Contact forces on a line: energy bounds for ABCD with masses 4 : 1 : 2 : 2

Particles on a continuous line, at zero total momentum, have H = Σpᵢ²/2mᵢ − Σgᵢⱼ δ(xᵢ − xⱼ), with ħ = 1, masses m_A = 4, m_B = 1, m_C = 2 and m_D = 2, and couplings g_AB = 4, g_AC = 1, g_AD = 2, g_BC = 4, g_BD = 4 and g_CD = 0. Bound the bottom E of the spectrum of ABCD, and test its stability.

Bounds given as decimals are rounded outwards (lower ones down, upper ones up), and decimal values of ε down. Percentages come from the printed numbers.

Pairs. If the kinetic energy is shared out as Σaᵢⱼpᵢⱼ², with pᵢⱼ conjugate to xᵢ − xⱼ, each attractive pair contributes at least −g²/4a. With μ the reduced mass, the naive a = 1/(6μ) drops the pairs' overall motion, and Hall and Post's a = (mᵢ + mⱼ)/(2μΣm) does not. Their optimized version also mixes spectators' momenta into each pᵢⱼ (particles are numbered alphabetically). Percentages are gaps to the best upper bound, relative to its size.
The attractive pairs AB, AC, AD, BC and BD get a = (5/24, 1/8, 1/8, 1/4, 1/4) and E ≥ −96/5 − 2 − 8 − 16 − 16 = −306/5 (106%), or a = (25/72, 1/4, 1/4, 1/4, 1/4) and E ≥ −288/25 − 1 − 4 − 16 − 16 = −1213/25 (63%). With p₁₂ = (p₁ − p₂)/2 + (5/54)p₃ + (7/54)p₄, p₁₃ = (p₁ − p₃)/2 + (25/138)p₂ + (35/138)p₄, p₁₄ = (p₁ − p₄)/2 + (7/54)p₂ + (5/27)p₃, p₂₃ = (p₂ − p₃)/2 + (15/158)p₁ + (21/158)p₄ and p₂₄ = (p₂ − p₄)/2 + (5/68)p₃, the shares can be a = (0.39533, 0.11953, 0.20048, 0.47335, 0.44938), rounded down, and E ≥ −34.55 (16%).

Orderings. Cut space into the orderings of the particles, and split each contact's g into shares y and y′ for the two orderings that meet there. In one ordering, give the particles numbers u that step up by y from left to right. Completing the squares |∂ᵢΨ + 2mᵢuᵢΨ|², with Σmu shifted to 0, absorbs those shares and leaves the energy ε = −2[Σmu² − (Σmu)²/Σm], so E ≥ min ε. One choice is y = g/2. Another is Barta's, 2mᵢuᵢ = −∂ᵢ ln ψ for ψ = exp(−Σκᵢⱼ|xᵢ − xⱼ|) with κ = μg, and then ε is ψ's local energy. Mirror images are counted together.
Here κ = 16/5 (AB), 4/3 (AC), 8/3 (AD), 8/3 (BC), 8/3 (BD) and 0 (CD).
ordering | ε for y = g/2 | 2mu from ψ | its ε
ABCD | −64 | −36/5, −32/15, 4, 16/3 | −298/15
ABDC | −64 | −36/5, −32/15, 16/3, 4 | −298/15
ACBD | −538/9 | −36/5, −4/3, 16/5, 16/3 | −862/45
ACDB | −10 | −36/5, −4/3, 0, 128/15 | −130/3
ADBC | −72 | −36/5, 0, 16/5, 4 | −78/5
ADCB | −136/9 | −36/5, 0, −4/3, 128/15 | −130/3
BACD | −10 | −128/15, −4/5, 4, 16/3 | −238/5
BADC | −136/9 | −128/15, −4/5, 16/3, 4 | −238/5
BCAD | −17 | −128/15, 4/3, 28/15, 16/3 | −222/5
BDAC | −175/9 | −128/15, 0, 68/15, 4 | −1934/45
CABD | −55 | −4, −68/15, 16/5, 16/3 | −94/5
CBAD | −556/9 | −4, −16/5, 28/15, 16/3 | −50/3
Halving is limited by ADBC, where u = (0, 1, 3, 5) and E ≥ −2[61 − 15²/9] = −72 (142%). Barta's choice is limited by BACD, and gives E ≥ −238/5 (60%).

Best shares. Maximizing min ε, with y + y′ ≥ g at each contact, is a convex problem, whose solution is rounded here. The last column compares its multipliers with the orderings' probabilities in the best one-term trial state, each rounded so that they add up to 1.
ordering | y | ε | probability
ABCD | 0.74, 1.86, 0.26 | −30.65 | 0.056 / 0.065
ABDC | 0.84, 2.03, −0.26 | −30.67 | 0.068 / 0.077
ACBD | 0.41, 2.14, 0.49 | −30.80 | 0.059 / 0.070
ACDB | 0.55, 0.3, 3.51 | −30.73 | 0.066 / 0.058
ADBC | 0.79, 1.97, 0.28 | −30.57 | 0.072 / 0.092
ADCB | 0.95, −0.3, 3.72 | −30.76 | 0.077 / 0.065
BACD | 3.26, 0.98, 0.24 | −30.77 | 0.086 / 0.073
BADC | 3.16, 1.3, −0.24 | −30.69 | 0.106 / 0.086
BCAD | 3.64, 0.02, 1.05 | −30.64 | 0.105 / 0.087
BDAC | 3.33, 0.7, 0.45 | −30.70 | 0.109 / 0.093
CABD | 0.59, 2.06, 0.67 | −30.76 | 0.096 / 0.111
CBAD | 0.36, 1.94, 1.21 | −30.78 | 0.100 / 0.123
So E ≥ −30.80, and with six decimals in y, E ≥ −30.71 (3.2%, 0.1 s).

Upper bounds. The state exp(−Σ c × gap between neighbours) is continuous if each rate c depends only on the two groups that the gap separates, and an ordering then has weight Π1/c, as does its mirror image.
Barta's ψ has c = 36/5 (A|BCD), 128/15 (B|ACD), 4 (C|ABD), 16/3 (D|ABC), 28/3 (AB|CD), 128/15 (AC|BD) and 36/5 (AD|BC), and the weighted mean of its ε gives E ≤ −28.21. Rates (8.3, 7.4, 5.2, 6.2, 9.8, 9.1, 8.2) give −29.39, and a sum of six such terms gives −29.77 (8.6 s).

Result. The same method bounds the fragments, whose energies are the break-up thresholds. For the whole cluster, −30.71 ≤ E ≤ −29.77. The thresholds obey E(ABD) ≥ −19.55, E(ABC) ≥ −16.20, E(BCD) ≥ −12.23 and E(BC) + E(AD) ≥ −8.00, and the rest are no lower than the last, so ABCD is stable by at least 10.